The low levels of LiH₆⁸⁺ as a centred hexagon

Nucleus 1 (charge 3) is at (0,0,0); nuclei 2–7 (charge 1) are at height z = 0, 3 from the z axis, at azimuths 0°, 60°, …, 300°. They are held fixed. An electron in ℝ³, at distances r₁, …, r₇ from them, has H = −½Δ − 3/r₁ − 1/r₂ − … − 1/r₇ in atomic units. Which levels lie below −2.14245, and in what order?

Bounds are rounded outwards (lower ones down, upper ones up). Gaps come from the printed bounds, as does the estimate's percentage error, which is rounded down.

The point group D₆h makes the sites within {2–7} equivalent. Its 12 symmetry sectors are named here by a function that belongs to each, about the centroid, (s) being the invariant one and φ the azimuth; (x,y), (xy), (xz) and (xyz) are 2-fold. The second level of (s) is called 2(s). One s orbital on each of the 7 sites spans 2×(s), (x,y), (xy) and (cos 3φ), and the 21 p orbitals span (s), 3×(x,y), 2×(z), 2×(xy), (xz), (xyz), (cos 3φ), (sin 3φ), (z cos 3φ) and (sin 6φ).

Charge 3 alone has shells at −9/2, −9/8 and −1/2, and the others add −2.00 at its site. First-order perturbation theory within each shell is uncertified, and its states needn't resemble the true ones. Matched to each sector's levels by rank, it puts 1(s) near −6.500, 1(x,y) near −3.177, 2(s) near −3.096, 1(z) near −2.978, 1(xy) near −2.337, 3(s) near −2.159, 1(xz) near −2.055 and 2(x,y) near −2.037.

By Birman–Schwinger, the levels below −(2.07)²/2 are as many as the eigenvalues above 2.07 of Σ ZᵢPᵢₙ/n, where Zᵢ is site i's charge and Pᵢₙ projects on its shell n of Sturmians (hydrogen orbitals with exponent 2.07) in the inner product of −½Δ + 2.14245. Past shell N, replacing 1/n by 0 can only lower that count, and by 1/(N+1) only raise it. The larger count is finite once 9/(N+1) < 2.07, from N = 4 on. Interval arithmetic gives these numbers of levels in each sector, and of states in all:
N | (s) | (x,y) | (z) | (xy) | (xz) | (cos 3φ) | others | states | time
2 | ≥1 | ≥0 | ≥0 | ≥0 | ≥0 | ≥0 | ≥0 | ≥1 | 10 ms
3 | ≥1 | ≥0 | ≥0 | ≥0 | ≥0 | ≥0 | ≥0 | ≥1 | 20 ms
4 | 2–6 | 1–5 | 0–3 | 0–4 | 0–2 | 0–3 | 0–4 | 4–39 | 60 ms
6 | 2–4 | 1–2 | 1–2 | 1 | 0–1 | 0–1 | 0 | 7–15 | 80 ms
8 | 3 | 2 | 1 | 1 | 1 | 1 | 0 | 13 | 0.1 s
So exactly 13 states, not counting spin, lie below −2.14245.

Moving the exponent from 2.07 until a count changes encloses each level E.
level | N=4 (0.2 s) | N=8 (0.2 s) | N=16 (4.7 s) | functions | last gap/(−E)
1(s) | [−8.83, −4.61] | [−6.97, −5.93] | [−6.58, −6.39] | 552 | 3%
2(s) | [−3.88, −2.36] | [−3.33, −3.05] | [−3.211, −3.164] | 552 | 1%
3(s) | [−3.46, −1.54] | [−2.64, −2.27] | [−2.495, −2.437] | 552 | 2%
1(x,y) | [−3.78, −2.29] | [−3.239, −3.167] | [−3.2188, −3.2137] | 954 | 0.2%
2(x,y) | [−3.45, −1.36] | [−2.57, −2.31] | [−2.501, −2.484] | 954 | 0.7%
1(z) | [−3.68, −2.03] | [−3.031, −2.934] | [−3.0037, −2.9973] | 465 | 0.2%
1(xy) | [−3.45, −1.79] | [−2.71, −2.57] | [−2.6740, −2.6648] | 948 | 0.3%
1(xz) | [−2.62, −1.38] | [−2.249, −2.203] | [−2.24289, −2.24230] | 794 | 0.03%
1(cos 3φ) | [−3.41, −1.43] | [−2.50, −2.21] | [−2.429, −2.411] | 510 | 0.7%
Of 32 pairs of levels in different sectors, these columns order 6, 25 and 31. N = 16 proves 1(s) < 1(x,y) < 2(s) < 1(z) < 1(xy) < (2(x,y), 3(s), overlapping) < 1(cos 3φ) < 1(xz).

The counts are also what Lehmann's method needs. If (H−λ)(H+2.14245) is negative on the span of m independent trial functions of a sector, the top m of its counted levels lie above λ. With Ritz's upper bounds, even-tempered s, p, d and f Gaussians of that symmetry give
1(s) in [−6.500219, −6.500122], 2(s) in [−3.18934, −3.18915] and 3(s) in [−2.46892, −2.46821] (118 functions, 23 s);
1(x,y) in [−3.21735, −3.21721] and 2(x,y) in [−2.49485, −2.49459] (126 functions, 81 s).
Taking the better of each pair of bounds, 1(s) < 1(x,y) < 2(s) < 1(z) < 1(xy) < 2(x,y) < 3(s) < 1(cos 3φ) < 1(xz).

The first excitation, to 1(x,y), costs between 3.28 and 3.29. The first-order estimate wrongly puts 3(s) below 2(x,y) and 1(xz) below 2(x,y). The estimate −2.037 for 2(x,y) is at least 18% too high.

With all lengths times 0.5, N = 16 gives 1(s) in [−8.524, −8.476], 1(x,y) in [−5.1379, −5.1351], 2(s) in [−4.831, −4.804], 1(z) in [−4.4309, −4.4297], 1(xy) in [−3.9024, −3.8975], 2(x,y) in [−3.0200, −3.0169], 3(s) in [−3.1753, −3.1677], 1(cos 3φ) in [−2.9867, −2.9772] and 1(xz) in [−3.18989, −3.18958]. So on the way 2(x,y) crosses 3(s), 2(x,y) crosses 1(xz), 3(s) crosses 1(xz) and 1(cos 3φ) crosses 1(xz).